A strict-correlation bound on the ground state of five electrons hopping on 7 sites of a triangular lattice

A finite lattice model has five spin-½ electrons, at most two per site. Along two unit vectors at 60°, the sites are A (2,0), B (3,0), C (1,1), D (2,1), E (0,2), F (1,2), G (1,3):

    A B
   C D
  E F
     G

The Coulomb pair energy 60/r is rounded to w = 60, 35, 30, 23 at squared distances r² = 1, 3, 4, 7. A pair on one site has w = 180. An attraction −w to each of D and F (−180 on the site itself) gives the rounded site energies v = A −95, B −90, C −120, D −240, E −95, F −240, G −95. With n_i counting the particles on site i, the Hamiltonian is Ĥ = T + Σ v_i n_i + W, where W is the total repulsion and T hops with amplitude −t = −3 along the bonds AB, AC, AD, BD, CD, CE, CF, DF, EF, FG. E₀ is its lowest eigenvalue.

Bounds are rounded outwards (lower ones down, upper ones up). Gaps come from the printed numbers.

The pair energies are
    A   B   C   D   E   F   G
A 180  60  60  60  30  35  23
B     180  35  60  23  30  23
C         180  60  60  60  30
D             180  35  60  35
E                 180  60  35
F                     180  60
G                         180

Upper bounds. Without hopping, the best configuration (list of occupied sites) is BDEFG, with repulsion 60 + 23 + 30 + 23 + 35 + 60 + 35 + 60 + 35 + 60 = 421 and site energy −760, so E₀ ≤ −339. A trial vector from diagonalizing 735 states of least |S_z| gives E₀ ≤ −344.02, with ⟨n⟩ = A 0.13, B 0.83, C 0.12, D 1.04, E 0.86, F 1.03, G 0.99. Gaps are relative to the 5.02 that hopping gains.

Lower bounds. For any potential u, Ĥ = (T + Σ (v_i + u_i) n_i) + (W − Σ u_i n_i). The first part describes free fermions, and is at least the sum of its lowest filled levels, which are rounded down here. The second is classical, and is at least its minimum over the 266 configurations.
1. Take u = 0. The filled levels sum to −2·243.28 − 2·237.13 − 120.53 = −1081.35. The classical minimum is 379, at ABCEG (tied with ABEFG). So E₀ ≥ −702.35 (gap 7138%).
2. Take u = −v, which leaves bare hopping. The filled levels sum to −2·9.72 − 2·4.18 − 0.95 = −28.75. The classical minimum is 421 − 760 = −339, at BDEFG. So E₀ ≥ −367.75 (gap 473%).
3. Take the mean field of the trial occupations, Σ_{j≠i} w_ij ⟨n_j⟩ + 90⟨n_i⟩, rounded and shifted: u = (0, 7, 37, 69, 24, 87, 27). The filled levels sum to −2·171.86 − 2·152.83 − 96.14 = −745.52. The classical minimum is 421 − 214 = 207, at BDEFG. So E₀ ≥ −538.52 (gap 3875%).
4. Maximize over u, which is Kohn–Sham theory with the strictly correlated functional, and round: u = (12, 0, 38, 149, 6, 149, 5). The filled levels sum to −2·98.27 − 2·93.48 − 90.05 = −473.55. The classical minimum is 433 − 321 = 112, at ADEFG (tied with BCDFG and BDEFG). So E₀ ≥ −361.55 (gap 349%).

Before u is rounded, mixtures of the free ground states and of the classical minima share one density, A 0.23, B 0.77, C 0.24, D 1.00, E 0.76, F 1.00, G 1.00 (uncertified). The determinant of the filled levels is itself a trial state, with energy at most −239.7, which is worse than not hopping at all. The gap of 17.53 has two sources: the trial vector lies 14.63 above step 4's sum of levels and 2.90 above its classical minimum. Eight of the vector's likeliest configurations are
configuration | repulsion W | Σu | W − Σu above its minimum | probability
BDEFG | 421 | 309 | 0 | 0.688
ADEFG | 433 | 321 | 0 | 0.122
BCDFG | 453 | 341 | 0 | 0.107
DDEFG | 595 | 458 | 25 | 0.036
BDFFG | 598 | 452 | 34 | 0.019
BDEFF | 598 | 453 | 33 | 0.0063
ACDFG | 483 | 353 | 18 | 0.0048
ADFFG | 608 | 464 | 32 | 0.0029

Changing the hopping, with u optimized anew and each gap relative to that hopping's gain:
t | E₀ ≥, with u = 0 | E₀ ≥, best u | E₀ ≤ | gap
1 | −701.2 | −345.32 | −339.55 | 1049%
3 | −702.4 | −361.55 | −344.02 | 349%
10 | −714.3 | −424.08 | −379.21 | 112%
30 | −794.9 | −606.16 | −527.33 | 42%
100 | −1338.6 | −1251.73 | −1153.80 | 12%